Sum-rule bounds on the π polarizability of oxamide

Oxamide, C₂H₄N₂O₂, is the planar all-trans zigzag NH₂–C(O)–C(O)–NH₂, numbered 1 to 4 in that order, with O5 on C2 and O6 on C3. Its chain bonds lie in the yz plane at ±30° to +y, with the even atoms towards +z, and all its angles are 120°. Its bonds, and their symmetric copies, are N1–C2 = 1.35, C2–C3 = 1.52, C2–O5 = 1.23 and N–H = 1.01 Å. Ĥ is the Coulomb Hamiltonian of 8 π electrons (38 more are frozen) in 6 orbitals: π₁² π₂² π₃² π₄² of Hartree–Fock (RHF) in cc-pVDZ, and the 2 virtual π combinations closest to the STO-3G space. Its rounded integrals define a finite-basis problem, not the continuum one. Energies are in Eh, with totals counted from E(RHF) = −336.749 Eh. The Fock levels are π₁ −0.614 (23% each on C2 and C3), π₂ −0.546 (18% each on O5 and O6), π₃ −0.424 (28% each on N1 and N4), π₄ −0.412 (31% each on N1 and N4), π₅ 0.181 (27% each on C2 and C3) and π₆ 0.363 (35% each on C2 and C3). Percentages are uncertified weights of orbitals on atoms and, below, of vectors in excitations i → a of the RHF determinant (only the largest are listed).

ψ is the lowest of 57 ¹Ag states (in C₂h). An excited state n, at ω above it, has strength s = |⟨n|Z|ψ⟩|², where Z sums the electrons' coordinates. Bound α_zz = 2Σs/ω, and likewise α_yy, in atomic units, from the sums m_k = Σsωᵏ, which are expectation values in ψ, and a sharp floor under ω. Bounds are rounded outwards. Widths are taken from the printed bounds; other table entries, intermediate steps and diagnostics use unrounded values.

Z takes ψ into 48 excited ¹Bu states, as 48% π₃ → π₅, 28% π₄ → π₆ and 14% π₂ → π₅. The lowest (85% π₃ → π₅) has ω ≥ Δ = 0.379. Both ψ and Δ come from an untimed diagonalization, and are then verified. The sums are m₀ = 4.05480, m₁ = 1.74634, m₂ = 0.786464 and m₃ = 0.381702. Putting every ω at Δ gives Unsöld's α_zz ≤ 2m₀/Δ = 8.1096/0.379 ≈ 21.4. The mean is a₁ = m₁/m₀ = 0.43068, so by convexity α_zz ≥ 8.1096/0.43068 ≈ 18.82. With the variance b₁² = m₂/m₀ − a₁² ≈ 0.00847, the worst case is a 2×2 matrix with elements a₁, b₁ and a* that has one level at Δ. That needs a* = 0.379 + 0.00847/(0.43068 − 0.379) ≈ 0.5429, so α_zz ≤ 8.1096/(0.43068 − 0.00847/0.5429) ≈ 19.54. From m₃ the true element is a₂ ≈ 0.8209, and 8.1096/(0.43068 − 0.00847/0.8209) ≈ 19.29 is a lower bound again. In general the sums through m_2k fix k Lanczos steps, and α_zz = 2m₀/(a₁ − b₁²/(a₂ − b₂²/…)). As the derivatives of 1/ω alternate in sign, this is too low when cut off after a_k (Gauss), and too high when closed by the a* that puts a pole at Δ (Radau):
k | a_k | b_k | a* | α_zz ≥ | ≤ | width/middle
1 | 0.4307 | 0.09203 | 0.5429 | 18.82 | 19.54 | 3.8%
2 | 0.8209 | 0.3333 | 0.7787 | 19.29 | 19.40 | 0.57%
3 | 0.9183 | 0.2746 | 0.9191 | 19.3740 | 19.3838 | 0.051%
4 | 1.241 | 0.4355 | 0.9673 | 19.3810 | 19.3825 | 0.0077%

The 4 steps take 0.4 ms. At k = 2, Gauss puts the rounded strengths 3.861 at 0.410 and 0.194 at 0.841, and Radau 2.642 at 0.379, 1.376 at 0.511 and 0.037 at 1.140. The uncertified spectrum's main lines are 2.49 at 0.380 (85% π₃ → π₅), 0.647 at 0.450 (76% π₂ → π₅) and 0.839 at 0.523 (84% π₄ → π₆). Radau's pole at Δ gives 72% of its bound, and the real level 68% of α_zz. The upper side has 9.9% of the unrounded slack. The oscillator strengths sum to 2m₁ = 3.49, against 8 active electrons.

Y takes ψ into 48 excited ¹Bu states, as 43% π₂ → π₅, 27% π₄ → π₆ and 21% π₃ → π₅. The lowest (85% π₃ → π₅) has ω ≥ Δ = 0.379. Here m₀ = 2.003, so α_yy ≤ 4.005/0.379 ≈ 10.6, and then:
k | a_k | b_k | a* | α_yy ≥ | ≤ | width/middle
1 | 0.4386 | 0.08452 | 0.4989 | 9.13 | 9.45 | 3.4%
2 | 0.8922 | 0.4024 | 0.7907 | 9.302 | 9.354 | 0.56%
3 | 1.031 | 0.3104 | 0.7807 | 9.3391 | 9.3456 | 0.070%

By each table's last row, the difference α_zz − α_yy lies in [10.0354, 10.0434], and its sign is settled at k = 1. At a frequency ν < 0.379, 2/ω becomes 1/(ω − ν) + 1/(ω + ν). At k = 4, the ν² coefficient of α_zz lies in [117.04, 117.21], and α_zz(ν) in:
ν | k = 1 | k = 2 | k = 4
0.11 | [20.1, 21.2] | [20.75, 20.94] | [20.9150, 20.9192]
0.23 | [26.3, 29.6] | [27.97, 28.90] | [28.746, 28.797]
0.34 | [49.9, 88.2] | [60.8, 81.2] | [75.6, 79.5]

Changing C2–C3 from 1.52 Å, with new orbitals:
C2–C3 | Δ | m₀ | a₁ | b₁ | α_zz at k = 1 | at k = 4
1.30 Å | 0.352 | 4.210 | 0.4222 | 0.105 | [19.9, 21.1] | [20.8002, 20.8039]
1.70 Å | 0.394 | 3.968 | 0.4346 | 0.0865 | [18.26, 18.83] | [18.6995, 18.7003]
1.80 Å | 0.400 | 3.932 | 0.4358 | 0.0848 | [18.04, 18.56] | [18.4468, 18.4474]

So α_zz falls at each step from 1.30 Å to 1.80 Å.